Is there a complete gap above band 1 of a hexagonal lattice with plane group p3m1?

An atom in the infinite continuum has H = −∇² + V with

V = −0.6 [sin x − sin y − sin(x − y)] − 0.6 [cos(2x − y) + cos(x − 2y) + cos(x + y)] + 0.6 [sin 2x − sin 2y − sin(2x − 2y)].

The coordinates are the phases bᵢ·r of the cell's reciprocal basis, so ∇² = ∂x² + ∂x∂y + ∂y², with energies in units of ħ²b₁²/2m. Reciprocal vectors G = (h, j) have integer entries, and |G|² = h² + hj + j². Bound Δ = min E₂(k) − max E₁(k), over the whole Brillouin zone of the primitive cell.

Bounds are rounded outwards (lower ones down, upper ones up), and squared distances are rounded up. Percentages and bounds on Δ come from the printed numbers, unless marked “before rounding” or “by slope”.

Term by term V ≥ −(0.6×3 + 0.6×3 + 0.6×3) = −5.4, and subdividing the cell proves V ≥ v = −4.92. Treated as separate oscillators (uncertified), the wells give Δ ≈ 1.8.

well at (in units of π) | per primitive cell | V | curvatures κ | quanta √(2κ) | lowest level
(2/3, 4/3) | 1 | −4.92 | 6.60, 6.60 | 3.63, 3.63 | −1.29
(0, 0) | 1 | −1.80 | 2.70, 2.70 | 2.32, 2.32 | 0.52

Symmetry and time reversal leave 1/12 of the zone, a triangle with corners Γ = (0, 0), M = (1/2, 0) and K = (1/3, 1/3), where |k|² ≤ 1/3. Plane waves up to a cutoff give upper bounds. On the rest H(k) ≥ d(G) = (|G| − |k|max)² − 4.92. If every d exceeds 0.1, subtracting Σ V|G⟩⟨G|V/(d − 0.1) over them (Schur) gives a lower matrix, whose levels below 0.1 are lower bounds at every k. Where a coarse search puts the edges, the two matrices give:

G² up to | waves | least d | E₁ at K | E₂ at M
3 | 13 | (√4 − 0.577)² − 4.92 ≈ −2.9 | ≤ −1.19, no lower bound | ≤ 0.14, no lower bound
4 | 19 | (√7 − 0.577)² − 4.92 ≈ −0.6 | ≤ −1.50, no lower bound | ≤ 0.06, no lower bound
13 | 55 | (√16 − 0.577)² − 4.92 ≈ 6.8 | [−1.750, −1.738] | [0.0038, 0.0055]
27 | 97 | (√28 − 0.577)² − 4.92 ≈ 17.3 | [−1.74438, −1.74424] | [0.00454, 0.00456]

With 97 waves, the symmetry points and corners show that Δ ≤ 0.01 + 1.75 = 1.76:

k | levels for V = 0 | E₁ | E₂
Γ | 0, 1 (×6) | [−1.75, −1.74] | [0.01, 0.02]
M | 1/4 (×2) | [−1.75, −1.74] | [0.00, 0.01]
K | 1/3 (×3) | [−1.75, −1.74] | [0.00, 0.01]

In between, use that H(k) − |k|² is affine in k. Cut the domain into six cells and freeze the lowest state of each centre. Its energy is at least E₁ and convex in k, so the corners prove E₁ ≤ −1.71:

corners | top Ritz value there
Γ, (1/4, 0), (1/12, 1/12) | −1.72, −1.72, −1.74
(1/12, 1/12), (1/4, 0), (1/6, 1/6) | −1.73, −1.73, −1.73
(1/6, 1/6), (1/3, 1/12), K | −1.72, −1.73, −1.71
(1/4, 0), (1/3, 1/12), (1/6, 1/6) | −1.73, −1.73, −1.73
(1/4, 0), M, (1/3, 1/12) | −1.72, −1.72, −1.74
(1/3, 1/12), M, K | −1.73, −1.72, −1.71

For E₂, cut the domain afresh, and in each cell add to the lower matrix a large multiple of the projector on the centre's lowest state. That has rank one, so the least eigenvalue μ is still at most E₂. For any point c, μ − |k − c|² is concave in k, so its least value at the corners bounds the whole cell. With rounded entries this gives E₂ ≥ −0.03:

corners | μ there | c | squared distance to c | least difference
Γ, (1/4, 0), (1/6, 1/6) | 0.01, 0.01, 0.00 | (0.09, 0.09) | 0.03, 0.02, 0.02 | −0.02
(1/6, 1/6), (1/3, 1/12), K | 0.00, 0.00, 0.00 | (0.25, 0.25) | 0.03, 0.03, 0.03 | −0.03
(1/4, 0), (1/3, 1/12), (1/6, 1/6) | 0.01, 0.00, 0.00 | (0.25, 0.12) | 0.02, 0.01, 0.01 | −0.01
(1/4, 0), M, (1/3, 1/12) | 0.00, 0.00, 0.00 | (0.38, 0) | 0.02, 0.02, 0.01 | −0.02
(1/3, 1/12), (5/12, 1/6), K | 0.00, 0.00, 0.00 | (0.33, 0.21) | 0.02, 0.01, 0.02 | −0.02
(1/3, 1/12), M, (5/12, 1/6) | 0.00, 0.00, 0.00 | (0.42, 0.08) | 0.01, 0.01, 0.01 | −0.01

Conversely, E₁ ≥ −1.74438 at K and E₂ ≤ 0.00456 at M, so Δ ≤ 1.74894. The slack is the distance to that, as a share of its size. Now bisect the worst cell repeatedly, each half keeping its parent's bound if that is better. Here the corner values and distances aren't rounded. For comparison, the last column uses only that √(E + 4.92) has slope at most 1 in k, with at least as many cells.

cells | max E₁ ≤ | min E₂ ≥ | Δ ≥ | slack | time | Δ ≥, by slope
1 + 1 | −1.62 | −0.08 | 1.54 | 12% | 14 ms | −1.03
6 + 6 | −1.716 | −0.016 | 1.700 | 2.8% | 95 ms | 0.41
24 + 24 | −1.737 | 0.000 | 1.737 | 0.68% | 0.4 s | 1.08
100 + 100 | −1.7429 | 0.0043 | 1.7472 | 0.099% | 1.7 s | 1.41
400 + 100 | −1.74413 | 0.00431 | 1.74844 | 0.029% | 2.9 s | 1.58

So 1.74844 ≤ Δ ≤ 1.74894, and the gap is complete. Before rounding, the cutoff's uncertainty in the two levels behind the upper bound makes up 28% of this interval. The cells that could still hold the edges are too spread out to locate them. The oscillator estimate is about 1.0 times the gap.

The same proof at other depths gives:

V scaled by | max E₁ | min E₂ | Δ
0.25 | [0.09, 0.10] | [0.28, 0.29] | [0.18, 0.20]
0.5 | [−0.38, −0.37] | [0.24, 0.25] | [0.61, 0.63]
0.75 | [−1.02, −1.00] | [0.14, 0.15] | [1.14, 1.17]
1 | [−1.74438, −1.74413] | [0.00431, 0.00456] | [1.74844, 1.74894]